A donor in a prolate valley

The masses along x, y and z are 1, 1 and 10. In effective atomic units H = ½p_x² + ½p_y² + 0.05p_z² − 1/r. Enclose E, the third level with L_z = m = 0 and odd parity under z → −z, in the 3D continuum.

Bounds are rounded outwards (lower ones down, upper ones up). Gaps and percentages come from the printed numbers.

Lowering every inverse mass to 0.1 leaves a Coulomb level with n = 4, so E ≥ −1/(2·0.1·4²) ≥ −0.3125.

To prove E ≥ ε, show that H − ε has at most two negative eigenvalues. For a share t of the kinetic energy, write H − ε = [t(p² + λ²)/2 − 1/r] + W. The bracket is diagonal in the Sturmians, which are Coulomb functions with the common exponent λ and ⟨1/r⟩ = 1. Its entries are tλn − 1, with n = radial nodes + ℓ + 1, so only the first few are negative. W is a sum of squares ‖Xψ‖². Projecting each Xψ on a few Sturmians can only lower it, and leaves a finite matrix (Bazley–Fox).

Take t = 0.1, λ = 2.05 and ε = −0.2102, so that W = 0.45(p_x² + p_y²) + 0.000075. Drop the last term, which is positive. Let c₁ to c₁₂ be ψ's coefficients on (nℓ) = 2p, 3p, 4p, 4f, 5p, 5f, 6p, 6f, 6h, 7p, 7f, 7h. The bracket is nonnegative on all others, and on these it gives
  −0.59c₁² − 0.385c₂² − 0.18c₃² − 0.18c₄² + 0.025c₅² + 0.025c₆² + 0.23c₇² + 0.23c₈² + 0.23c₉² + 0.435c₁₀² + 0.435c₁₁² + 0.435c₁₂².
Projected on n ≤ 6, the term in p_x² + p_y² adds
  0.73214(c₁ + (12/25)c₂ − (2√10/125)c₃ + 0.91074c₄ − (√5/25)c₅ + (9√5/50)c₆ − (3√35/125)c₇ + (9√10/125)c₈ − (√14/50)c₁₀ + (3√3/50)c₁₁)²
  + 0.88560(c₂ + (7√10/40)c₃ − (√10/40)c₄ − (√5/12)c₅ + (3√5/8)c₆ − (√35/20)c₇ + (3√10/20)c₈ − (√14/24)c₁₀ + (√3/8)c₁₁)²
  + 0.96863(c₃ − (1/7)c₄ + (√2/3)c₅ − (√2/14)c₆ − (√14/7)c₇ + (6/7)c₈ − (√35/21)c₁₀ + (√30/14)c₁₁)²
  + 1.1501(c₄ + (5√2/24)c₆ − (1/6)c₈ + (√35/6)c₉ − (√30/72)c₁₁ + (√105/36)c₁₂)²
  + 0.86100(c₅ − (3/14)c₆ − (√70/14)c₁₀ + (3√15/14)c₁₁)²
  + 1.0982(c₆ − (√15/15)c₁₁ + (√210/15)c₁₂)².
The sum has the diagonal 0.142, 0.669, 1.06, 1.60, 1.14, 2.01, 0.599, 1.21, 1.35, 0.845, 1.31, 1.55. Eliminating c₁₂ down to c₁ gives the pivots 1.55, 1.25, 0.585, 1.28, 1.01, 0.300, 1.00, 0.357, 0.581, −0.0012, 0.582, −0.585. With only two negative pivots, E ≥ −0.2102.

Now every square is projected on n ≤ N + 1 and ℓ ≤ max ℓ + 1. The upper bound is Rayleigh–Ritz's on n ≤ N, with its own λ, and both are checked in interval arithmetic.
N | max ℓ | functions | λ | t | lower | upper | gap/binding | seconds, given λ
4 | 3 | 4 | 2.1 | 0.097 | −0.215 | −0.070 | 1.1 | 0.07
6 | 5 | 9 | 2.1 | 0.079 | −0.177 | −0.098 | 0.62 | 0.08
8 | 7 | 16 | 2.1 | 0.067 | −0.149 | −0.114 | 0.28 | 0.08
11 | 10 | 30 | 2.1 | 0.059 | −0.1304 | −0.1241 | 0.050 | 0.09
15 | 11 | 54 | 2.1 | 0.057 | −0.12726 | −0.12609 | 0.0092 | 0.05
21 | 13 | 98 | 2.1 | 0.057 | −0.12675 | −0.12650 | 0.0020 | 0.1
29 | 16 | 168 | 2.1 | 0.057 | −0.126646 | −0.126585 | 4.8e-4 | 0.1
41 | 20 | 310 | 3 | 0.028 | −0.1266176 | −0.1266130 | 3.6e-5 | 0.3
57 | 25 | 572 | 4 | 0.015 | −0.126615333 | −0.126615241 | 7.3e-7 | 0.9
The binding energy obeys 0.126615241 ≤ −E ≤ 0.126615333, and relative gaps use its lower end. The earlier lower bounds fall short of the best upper one by 147% (heaviest mass) and 66% (the worked projection).

At N = 41 and ε = −0.1266176, W = 0.486(p_x² + p_y²) + 0.036p_z² + 0.0006176. Without the term in p_x² + p_y², the bound is −0.57; without p_z², the bound is −0.25.

Keeping only the lowest angular momenta, at N = 41 and the same λ, with t searched afresh:
max ℓ | its weight in ψ at N = 57 (uncertified) | lower | upper
1 | 0.6509 | −0.26 | −0.067
3 | 0.2248 | −0.190 | −0.099
5 | 0.0889 | −0.151 | −0.116
7 | 0.0264 | −0.1328 | −0.1229
9 | 0.0069 | −0.1283 | −0.1254

The best Ritz function's moments (uncertified) are ⟨1/r⟩ ≈ 0.253, ⟨x² + y²⟩ ≈ 16.2, ⟨z²⟩ ≈ 17.0, ⟨p_x² + p_y²⟩ ≈ 0.113 and ⟨p_z²⟩ ≈ 1.41.

Other levels, bounded the same way:
sector | level | lower | upper | level − E ≥ | ≤
m = 0, even in z | 1 | −0.92240 | −0.92238 | −0.79579 | −0.79576
m = 1, even in z | 1 | −0.17378 | −0.17377 | −0.04717 | −0.04715
m = 1, odd in z | 1 | −0.11735 | −0.11733 | 0.00926 | 0.00929
m = 0, odd in z | 1 | −0.39538 | −0.39535 | −0.26877 | −0.26873

Varying the mass along z:
mass along z | binding at least | at most
3 | 0.06225 | 0.06226
7 | 0.10344 | 0.10346
10 | 0.12661 | 0.12662
14 | 0.15205 | 0.15207